Nucleation of superconductivity in a film in a uniform magnetic field

The linearized Ginzburg–Landau operator H = −∂²/∂x² + (−i∂/∂y − A(x))² acts in the continuum strip, with ∂ψ/∂x = 0 at x = 0 and ∂ψ/∂x = −ψ at x = 4. The field B = A′ is 1 for 0 < x < 4, and A(0) = 0. Enclose E, the bottom of the spectrum.

Bounds are rounded outwards (lower ones down, upper ones up), and the least values of G and the parabolas' minima are rounded down. Gaps come from the printed numbers.

Here A = x. For ψ = e^(iky)f(x), the potential for f is (A − k)², with lowest level E(k).

From above, take f = 15 − 2x − x² on 0 < x < 3, and 0 elsewhere.
x | ∫f² | ∫f′² | ∫Af² | ∫A²f²
0 to 3 | 1503/5 | 84 | 2619/10 | 12069/35
The best k is ⟨A⟩ ≈ 0.87126, with energy 0.2794 + 1.1471 − 0.7591, so E ≤ 0.668.

At k = 0.8, for any continuous F, expanding ∫(f′ + Ff)² ≥ 0 bounds E(k) by the least of G = F′ − F² + (A − 0.8)².
x | F | G | least
0 to 0.25 | 0.2x | 0.84 − 1.6x + 0.96x² | 0.500
0.25 to 0.5 | −0.06 + 0.44x | 1.0764 − 1.5472x + 0.8064x² | 0.504
0.5 to 0.75 | −0.14 + 0.6x | 1.2204 − 1.432x + 0.64x² | 0.506
0.75 to 1 | −0.23 + 0.72x | 1.3071 − 1.2688x + 0.4816x² | 0.519
1 to 1.25 | −0.27 + 0.76x | 1.3271 − 1.1896x + 0.4224x² | 0.500
1.25 to 1.5 | −0.32 + 0.8x | 1.3376 − 1.088x + 0.36x² | 0.515
1.5 to 1.75 | −0.32 + 0.8x | 1.3376 − 1.088x + 0.36x² | 0.515
1.75 to 2 | −0.25 + 0.76x | 1.3375 − 1.22x + 0.4224x² | 0.496
2 to 2.25 | −0.09 + 0.68x | 1.3119 − 1.4776x + 0.5376x² | 0.507
2.25 to 2.5 | 0.36 + 0.48x | 0.9904 − 1.9456x + 0.7696x² | 0.508
2.5 to 2.75 | 1.46 + 0.04x | −1.4516 − 1.7168x + 0.9984x² | 0.496
2.75 to 3 | 3.88 − 0.84x | −15.2544 + 4.9184x + 0.2944x² | 0.497
3 to 3.25 | 8.8 − 2.48x | −79.28 + 42.048x − 5.1504x² | 0.510
3.25 to 3.5 | 16.86 − 4.96x | −288.5796 + 165.6512x − 23.6016x² | 0.494
3.5 to 3.75 | 17.14 − 5.04x | −298.1796 + 171.1712x − 24.4016x² | 0.564
3.75 to 4 | 10.09 − 3.16x | −104.3281 + 62.1688x − 8.9856x² | 0.577
The boundary terms have the right sign, as F(0) = 0 ≥ 0 and F(4) = −2.55 ≤ 1, so E(0.8) ≥ 0.494, against an uncertified estimate of 0.591.

A ranges from 0 to 4, and beyond those k the potential only rises. In between, E(k) − k² is a minimum of functions linear in k, so it's concave and lies above its chords. Fine step potentials bound E(k) at each node:
k | E(k) ≥ | parabola below E back to the last node (rounded) | its minimum
0 | 0.999 | – | –
0.7 | 0.592 | k² − 1.2814k + 0.9990 | 0.588 at 0.64
0.81 | 0.591 | k² − 1.5191k + 1.1654 | 0.588 at 0.76
1 | 0.618 | k² − 1.6679k + 1.2859 | 0.590 at 0.83
1.3 | 0.718 | k² − 1.9667k + 1.5847 | 0.618 at 1
2 | 0.938 | k² − 2.9857k + 2.9094 | 0.680 at 1.49
2.8 | 0.968 | k² − 4.7625k + 6.4630 | 0.792 at 2.38
4 | 1.785 | k² − 6.1192k + 10.2617 | 0.900 at 3.06
The weakest stretch, 0.7 to 0.81, gives E ≥ 0.588.

Finite elements at k = 0.768 give E ≤ 0.59011. Adding nodes where the bound is weakest, with each E(k) bounded to five places:
nodes | weakest k | lower | gap/max abs(B) | seconds
2 | 1.90 | −2.7 | 3.3 | 0.09
4 | 2.79 | 0.31 | 0.28 | 0.2
7 | 0.81 | 0.5814 | 0.0087 | 0.2
11 | 0.77 | 0.59000 | 1.1e-4 | 0.4
With 11 nodes, the parabolas stay above the unrounded upper bound outside [0.7, 0.78], so any minimizing k lies there.

At k = 0.768, ⟨x⟩ ≈ 0.77, ⟨(A − k)²⟩ ≈ 0.295 and E″ ≈ 1.2 (uncertified). The commutator bound H ≥ B ≥ 1 is false here, as it omits a boundary term.